Order of two Bloch levels at k = (1, 0, 0) in a body-centred tetragonal lattice with space group I4₁/acd

A particle in the infinite continuum has H = −∇² + V, with

V = 4 C₁ + 2.5 C₂
C₁ = sin 2x cos y sin z + sin x sin 2y cos z
C₂ = cos 2x cos 2z + cos 2y cos 2z

The coordinates are the phases bᵢ·r of the conventional cell's reciprocal basis, so ∇² = ∂x² + ∂y² + 1.5∂z², with energies in units of ħ²b₁²/2m. Reciprocal vectors G = (h, j, l) have integer entries with h + j + l even, and |G|² = h² + j² + 1.5l².

At Bloch vector k = (1, 0, 0), sector A is even under (x, y, z) → (x, −y, −z + π), and odd under (−x, y, z + π) and (x + π, −y, z). Sector B is odd under (x + π, −y, z) and (y + π/2, −x + 3π/2, −z + π/2). Bound their lowest levels, E_A and E_B, and Δ = E_B − E_A.

Bounds are rounded outwards (lower ones down, upper ones up). Percentages and bounds on Δ come from the printed numbers.

Term by term V ≥ −(4×2 + 2.5×2) = −13, and subdividing the cell proves V ≥ v = −7.22.

Sector A has symmetrized waves of kinetic energy 1, 3.5, 5, …, of which 15 are needed.

function | kinetic energy t | mean square
f₁ = sin x | 1 | 1/2
f₂ = cos x cos y sin z | 3.5 | 1/8
f₃ = sin 2y cos z | 5.5 | 1/4
f₄ = sin x cos 2z | 7 | 1/4
f₅ = cos 2x sin 2y cos z | 9.5 | 1/8
f₆ = sin 2x sin y sin 2z | 11 | 1/8
f₇ = sin x cos 2y cos 2z | 11 | 1/8
f₈ = cos 3x cos y sin z | 11.5 | 1/8
f₉ = sin 3x cos 2z | 15 | 1/4
f₁₀ = sin x cos 4y | 17 | 1/4
f₁₁ = sin 4y cos z | 17.5 | 1/4
f₁₂ = sin 2x sin 3y sin 2z | 19 | 1/8
f₁₃ = cos 2x sin 2y cos 3z | 21.5 | 1/8
f₁₄ = sin x cos 4y cos 2z | 23 | 1/8
f₁₅ = sin 4y cos 3z | 29.5 | 1/4

C₁f₁ = (1/2) f₂ + (1/2) f₃ − (1/2) f₅ − (1/2) f₈
C₂f₁ = −(1/2) f₄ + f₇ + (1/2) f₉
Vf₁ = 2 f₂ + 2 f₃ − 1.25 f₄ − 2 f₅ + 2.5 f₇ − 2 f₈ + 1.25 f₉
C₁f₃ = (1/4) f₁ + (1/4) f₄ + (1/4) f₆ − (1/4) f₁₀ + (1/4) f₁₂ − (1/4) f₁₄
C₂f₃ = (1/2) f₅ + (1/4) f₁₁ + (1/2) f₁₃ + (1/4) f₁₅
Vf₃ = f₁ + f₄ + 1.25 f₅ + f₆ − f₁₀ + 0.625 f₁₁ + f₁₂ + 1.25 f₁₃ − f₁₄ + 0.625 f₁₅

So f₁ has energy θ = 1, and squared couplings (after normalization) w₂ = 2²/4 = 1, w₃ = 2²/2 = 2, w₄ = 1.25²/2 = 0.78125, w₅ = 2²/4 = 1, w₇ = 2.5²/4 = 1.5625, w₈ = 2²/4 = 1 and w₉ = 1.25²/2 = 0.78125. Orthogonal to f₁ and f₃, H ≥ t + v ≥ 3.5 − 7.22 = −3.72. So E = −3.98 is a lower bound if the Schur complement of H − E on f₁ and f₃ is nonnegative. Each other function lowers that by at most the product of its couplings over t + v − E, which leaves 1/2 × [[a, b], [b, c]], with
a = 4.98 − 1/0.26 − 0.78125/3.76 − 1/6.26 − 1.5625/7.76 − 1/8.26 − 0.78125/11.76 ≥ 0.377
c = 4.74 − 0.5/3.76 − 0.390625/6.26 − 0.25/7.76 − 0.5/13.76 − 0.1953125/14.26 − 0.25/15.76 − 0.390625/18.26 − 0.25/19.76 − 0.1953125/26.26 ≥ 4.405
|b| = |1 + 0.625/3.76 + 0.625/6.26| ≤ 1.267
As a > 0 and ac ≥ b², E_A ≥ −3.98. From above, f₁ + u f₃ has energy (1 + 2 u + 2.75 u²)/(1 + 0.5 u²), and u = −0.41 gives E_A ≤ 0.60.

Sector B starts at t = 1, 3.5, 5, …, of which 18 are needed.

function | t | mean square
g₁ = cos x + sin y | 1 | 1
g₂ = sin x cos y cos z + sin x cos y sin z | 3.5 | 1/4
g₃ = cos 2x sin y − cos x cos 2y | 5 | 1/2
g₄ = cos x cos 2z − sin y cos 2z | 7 | 1/2
g₅ = cos x sin 2z + sin y sin 2z | 7 | 1/2
g₆ = cos 3x − sin 3y | 9 | 1
g₇ = sin 2x sin 2y cos z + sin 2x sin 2y sin z | 9.5 | 1/4
g₈ = cos 2x sin y sin 2z − cos x cos 2y sin 2z | 11 | 1/4
g₉ = cos 2x sin y cos 2z + cos x cos 2y cos 2z | 11 | 1/4
g₁₀ = sin 3x cos y sin z − sin x cos 3y cos z | 11.5 | 1/4
g₁₁ = sin 3x cos y cos z − sin x cos 3y sin z | 11.5 | 1/4
g₁₂ = cos 3x cos 2y + cos 2x sin 3y | 13 | 1/2
g₁₃ = cos 3x cos 2z + sin 3y cos 2z | 15 | 1/2
g₁₄ = cos 3x sin 2z − sin 3y sin 2z | 15 | 1/2
g₁₅ = cos 3x cos 2y cos 2z − cos 2x sin 3y cos 2z | 19 | 1/4
g₁₆ = cos 3x cos 2y sin 2z + cos 2x sin 3y sin 2z | 19 | 1/4
g₁₇ = sin 3x cos y sin 3z + sin x cos 3y cos 3z | 23.5 | 1/4
g₁₈ = sin 3x cos y cos 3z + sin x cos 3y sin 3z | 23.5 | 1/4

C₁g₁ = (1/2) g₂ + (1/2) g₇ + (1/2) g₁₀
C₂g₁ = (1/2) g₄ + g₉ + (1/2) g₁₃
Vg₁ = 2 g₂ + 1.25 g₄ + 2 g₇ + 2.5 g₉ + 2 g₁₀ + 1.25 g₁₃
C₁g₂ = (1/8) g₁ − (1/8) g₃ − (1/8) g₄ + (1/8) g₅ − (1/8) g₆ − (1/8) g₈ − (1/8) g₉ − (1/8) g₁₂ + (1/8) g₁₃ − (1/8) g₁₄ + (1/8) g₁₅ − (1/8) g₁₆
C₂g₂ = −(1/4) g₁₀ + (1/4) g₁₁ + (1/4) g₁₇ + (1/4) g₁₈
Vg₂ = 0.5 g₁ − 0.5 g₃ − 0.5 g₄ + 0.5 g₅ − 0.5 g₆ − 0.5 g₈ − 0.5 g₉ − 0.625 g₁₀ + 0.625 g₁₁ − 0.5 g₁₂ + 0.5 g₁₃ − 0.5 g₁₄ + 0.5 g₁₅ − 0.5 g₁₆ + 0.625 g₁₇ + 0.625 g₁₈

Here θ = 1, and w₂ = 2²/4 = 1, w₄ = 1.25²/2 = 0.78125, w₇ = 2²/4 = 1, w₉ = 2.5²/4 = 1.5625, w₁₀ = 2²/4 = 1 and w₁₃ = 1.25²/2 = 0.78125. Keeping g₁ and g₂, with E = −2.36 below 5 − 7.22:
a = 3.36 − 0.78125/2.14 − 1/4.64 − 1.5625/6.14 − 1/6.64 − 0.78125/10.14 ≥ 2.297
c = 1.465 − 0.125/0.14 − 0.25/2.14 − 0.25/4.14 − 0.125/6.14 − 0.1953125/6.64 − 0.125/8.14 − 0.25/10.14 − 0.125/14.14 − 0.1953125/18.64 ≥ 0.285
|b| = |0.5 + 0.3125/2.14 + 0.3125/6.14 + 0.3125/6.64 − 0.3125/10.14| ≤ 0.714
As a > 0 and ac ≥ b², E_B ≥ −2.36. From above, g₁ + u g₂ has energy (1 + u + 0.875 u²)/(1 + 0.25 u²), and u = −0.7 gives E_B ≤ 0.65.

So far −2.96 ≤ Δ ≤ 4.63, which leaves the order open. Now let P project on a sector's n functions of least kinetic energy, listed above or not. Ritz's upper bound ignores the rest. Schur's lower bound keeps the couplings to them, but lowers V to −7.22 among them. Aronszajn's lowers W = V + 7.22 ≥ 0 to WP(PWP)⁻¹PW, and also bounds the second level, which Temple's inequality needs.

sector | n | Ritz (upper) | Schur | Aronszajn | Temple | (upper − best lower)/splitting | time
A | 1 | 1.00 | −4.02 | −3.80 | no bound | 1452% | 4 ms
A | 3 | 0.42 | −2.57 | −2.21 | no bound | 796% | 4 ms
A | 7 | −0.08 | −0.78 | −0.70 | −3.55 | 188% | 4 ms
A | 17 | −0.401 | −0.458 | −0.454 | −0.894 | 16% | 6 ms
A | 39 | −0.4377 | −0.4420 | −0.4418 | −0.5031 | 1.2% | 9 ms
A | 90 | −0.441146 | −0.441194 | −0.441193 | −0.442514 | 0.014% | 21 ms
A | 202 | −0.44118849 | −0.44118855 | −0.44118855 | −0.44119105 | 1.8×10⁻⁵% | 79 ms
B | 1 | 1.00 | −3.96 | −3.80 | no bound | 1452% | 4 ms
B | 3 | 0.64 | −1.68 | −1.17 | no bound | 548% | 4 ms
B | 7 | 0.34 | −0.63 | −0.48 | −1.88 | 248% | 5 ms
B | 16 | −0.073 | −0.124 | −0.121 | −0.356 | 15% | 5 ms
B | 39 | −0.1072 | −0.1116 | −0.1114 | −0.1475 | 1.3% | 9 ms
B | 88 | −0.110663 | −0.110725 | −0.110724 | −0.111734 | 0.018% | 20 ms
B | 197 | −0.11071791 | −0.11071798 | −0.11071799 | −0.11071990 | 2.1×10⁻⁵% | 71 ms

Hence 0.33047051 ≤ Δ ≤ 0.33047064, and A is lower. Among all the levels at this k (uncertified), E_A is shared by bands 1 and 2 and E_B is shared by bands 3 and 4.

First-order perturbation theory gives Δ = 0, missing the splitting. Second order gives 1 − 1/2.5 − 2/4.5 − 0.78125/6 − 1/8.5 − 1.5625/10 − 1/10.5 − 0.78125/14 ≈ −0.3996 for A, which is provably too high, by about 13% of |Δ|. For B it gives 1 − 1/2.5 − 0.78125/6 − 1/8.5 − 1.5625/10 − 1/10.5 − 0.78125/14 ≈ 0.0449, which is provably too high, by about 47% of |Δ|.

Against E_A ≈ −0.441, at n = 7 the Ritz value, −0.084, is 0.357 too high and the Schur bound, −0.777, is 0.336 too low. The omitted part of the state has mean kinetic energy 13 and mean potential −1.9 (uncertified), where the bound assumes −7.22. Giving every omitted function the least of their kinetic energies, 11, makes the Schur bound −1.021, which multiplies its error by 1.7. Using the floor −13 instead makes the Schur bound −2.880, which multiplies its error by 7.3.